Electrons at fillings 1/4, 2/5 and 4/7 of the n = 1 Landau level, with Yukawa repulsion

Spin-polarized electrons on the infinite plane are confined to the n = 1 Landau level, with ν particles per flux quantum. Lengths are in magnetic lengths ℓ, and energies in e²/ℓ. The pair potential is v(r) = exp(−1.5r)/r, with transform v̂(k) = 2π/√(k² + 2.25). The level's form factor is F = 1 − (1/2)x, with x = k². We bound ε, the least interaction energy per particle less the uniform mean field, in this projected model.

Bounds are rounded outwards: lower ones and their terms down, and upper ones (the trial states' energies) up. Gaps and percentages come from the printed numbers.

The guiding centres Rⱼ have a structure factor s = ⟨|Σⱼ exp(ik·Rⱼ)|²⟩/N ≥ 0, averaged over angles and without the mean density's peak. Write x = k² and [f] = ∫s f exp(−x/2) dx. A particle has on average aₘ = 2ν − 2(−1)ᵐ + [Lₘ] ≥ 0 partners of relative angular momentum m, with Laguerre's Lₘ(x). The statistics make aₘ = 0 for even m. Pairs of holes can't be negative in number either, so aₘ ≥ 8 − 4/ν for odd m. With U = (1 − (1/2)x)² v̂/(4π), ε = ε₀ + [U]/2, where ε₀ = −½∫U exp(−x/2) dx = −0.20062, rounded down. Since s ≥ 0, any W ≤ U has [W] ≤ [U]. A certificate is a W whose moment the constraints bound from below. Interval arithmetic proves each inequality for all x > 0.

Those are the pair constraints. For three-fermion operators O, ⟨O†O + OO†⟩ ≥ 0 gives matrix conditions on the same unknowns. T2 is for a pair with odd m and a hole with angular momentum j about it, up to some m + j. Its diagonal is aₘ/4 + [ψ] ≥ 1, where ψ = 2(i!/(i + l)!) xˡ Lᵢ⁽ˡ⁾(x)² exp(−x/2), i = min(m, j) and l = |m − j|. T1 is for three particles, up to some total angular momentum, and starts with 3a₁ + a₃ ≥ 16 − 16/(3ν).

ν = 1/4. Use T2 for m = 1 and j = 2, with ψ = x(2 − x)² exp(−x/2).
W = 0.0887L₀ + 0.0069L₁ + 0.0798L₂ + 0.0063L₃ + 0.016ψ = 0.1817 − 0.1854x + 0.0987x²/2 − 0.0063x³/6 + 0.016ψ ≤ U

x | 0.5 | 1 | 2 | 4 | 6.6 | 9.7 | 15
U | 0.1696 | 0.0693 | 0 | 0.2000 | 0.8891 | 2.144 | 5.086
W | 0.1152 | 0.0543 | −0.0001 | 0.1971 | 0.8883 | 2.140 | 4.983

So [W] = 0.3266 − 0.3634ν + 0.0029a₁ + 0.0063a₃ + 0.016(a₁/4 + [ψ] − 1), and ε ≥ −0.20062 + 0.11787 = −0.08275.

ν = 2/5. Use T2 for m = 1 and j = 2, with ψ = x(2 − x)² exp(−x/2). The optimum with pair constraints alone violates it, with a₁/4 + [ψ] = 0.705.
W = 0.088L₀ + 0.0075L₁ + 0.079L₂ + 0.006L₃ + 0.018ψ = 0.1805 − 0.1835x + 0.097x²/2 − 0.006x³/6 + 0.018ψ ≤ U

x | 0.5 | 1 | 1.9 | 4 | 5.9 | 11.3 | 15
U | 0.1696 | 0.0693 | 0.0006 | 0.2000 | 0.6660 | 2.937 | 5.086
W | 0.1165 | 0.0554 | 0.0002 | 0.1975 | 0.6653 | 2.919 | 4.991

So [W] ≥ 0.18326 + 0.005a₃ + 0.018(a₁/4 + [ψ] − 1) + 0.001(3a₁ + a₃ − 8/3), and ε ≥ −0.20062 + 0.09163 = −0.10899.

ν = 4/7. Use T2 for m = 1 and j = 2, with ψ = x(2 − x)² exp(−x/2). The optimum with pair constraints alone violates it, with a₁/4 + [ψ] = 0.771.
W = 0.0901L₀ + 0.009125L₁ + 0.0796L₂ + 0.006L₃ + 0.0185ψ = 0.184825 − 0.186325x + 0.0976x²/2 − 0.006x³/6 + 0.0185ψ ≤ U

x | 0.5 | 1 | 1.8 | 4 | 6.1 | 11.3 | 15
U | 0.1696 | 0.0693 | 0.0025 | 0.2000 | 0.7272 | 2.937 | 5.086
W | 0.1199 | 0.0575 | 0.0023 | 0.1964 | 0.7269 | 2.931 | 5.021

So [W] ≥ 0.13092 + 0.0045(a₃ − 1) + 0.0185(a₁/4 + [ψ] − 1) + 0.0015(3a₁ + a₃ − 20/3), and ε ≥ −0.20062 + 0.06546 = −0.13516.

Upper bounds come from Hartree–Fock states. Uniform occupation gives νε₀, and each density wave adds its direct energy less its exchange. Laughlin's 1/p state has aₘ = 0 for m < p, so its energy is at most the largest that the constraints then allow. One crystal with nearly the same aₘ as another is left out.

State | ν = 1/4 | ν = 2/5 | ν = 4/7
uniform occupation | −0.0501 | −0.0802 | −0.1146
stripes | −0.0674 (period 4.8) | −0.0961 (period 4.9) | −0.1261 (period 4.9)
triangular Wigner crystal | −0.0721 | −0.0936 | −0.1235 (of holes)
triangular crystal of 2-particle bubbles | −0.0628 | −0.0972 | −0.1268 (of holes)
Laughlin fluid | −0.0414 (1/3 with quasiholes) | – | –
triangular crystal of 3-particle bubbles | – | −0.0911 | −0.1233 (of holes)
domains of Laughlin's 1/3 and 2/3 | – | −0.0762 | −0.1107

Optimized lower bounds follow, first from the pair constraints up to a given m, and last with one group of them left out.

Constraints | ν = 1/4 | ν = 2/5 | ν = 4/7 | Time
s ≥ 0 alone | −0.2007 | −0.2007 | −0.2007 | –
m ≤ 1 | −0.2007 | −0.2007 | −0.2007 | 0.03 s
m ≤ 3 | −0.0835 | −0.1116 | −0.1376 | 0.03 s
m ≤ 5 | −0.0803 | −0.1115 | −0.1376 | 0.05 s
m ≤ 7 | −0.0803 | −0.1115 | −0.1376 | 0.06 s
m ≤ 11 | −0.0801 | −0.1111 | −0.1373 | 0.08 s
m ≤ 15 | −0.0799 | −0.1110 | −0.1372 | 0.1 s
m ≤ 19 | −0.0799 | −0.1110 | −0.1372 | 0.1 s
pairs and T1 to 15 | −0.0799 | −0.1090 | −0.1349 | 0.2 s
pairs and T2 to 4 | −0.0799 | −0.1083 | −0.1350 | 0.1 s
pairs and T2 to 10 | −0.0794 | −0.1063 | −0.1332 | 0.5 s
pairs and T1 to 15 and T2 to 16 | −0.0784 | −0.1046 | −0.1321 | 0.9 s
m ≤ 19 without the statistics' zeros | −0.0801 | −0.1113 | −0.1375 | –
m ≤ 19 without aₘ ≥ 0 | −0.0931 | −0.1146 | −0.1372 | –
m ≤ 19 without hole pairs | – | – | −0.1390 | –

With gaps relative to the best trial state's gain over uniform occupation:
At ν = 1/4, −0.0784 ≤ ε ≤ −0.0721 (29%); T1 and T2 close 19% of the gap that pairs leave.
At ν = 2/5, −0.1046 ≤ ε ≤ −0.0972 (44%); T1 and T2 close 46% of the gap that pairs leave.
At ν = 4/7, −0.1321 ≤ ε ≤ −0.1268 (43%); T1 and T2 close 49% of the gap that pairs leave.

The first amplitudes at the relaxations' optima are uncertified, and 0 means under 0.0005.

m | 1 | 3 | 5 | 7
pseudopotential Vₘ | 0.0375 | 0.0239 | 0.00366 | 0.000887
ν = 1/4: aₘ with pair constraints | 0 | 0 | 0.60 | 5.27
with T1 and T2 | 0 | 0 | 2.11 | 1.88
in the best trial state | 0.06 | 0.53 | 1.43 | 1.78
ν = 2/5: aₘ with pair constraints | 0.64 | 0 | 5.19 | 1.59
with T1 and T2 | 1.04 | 0.21 | 3.06 | 1.61
in the best trial state | 1.14 | 0.86 | 1.68 | 2.06
ν = 4/7: aₘ with pair constraints | 1.66 | 1.00 | 4.89 | 2.25
with T1 and T2 | 1.88 | 1.30 | 3.33 | 2.30
in the best trial state | 1.91 | 1.82 | 2.41 | 2.66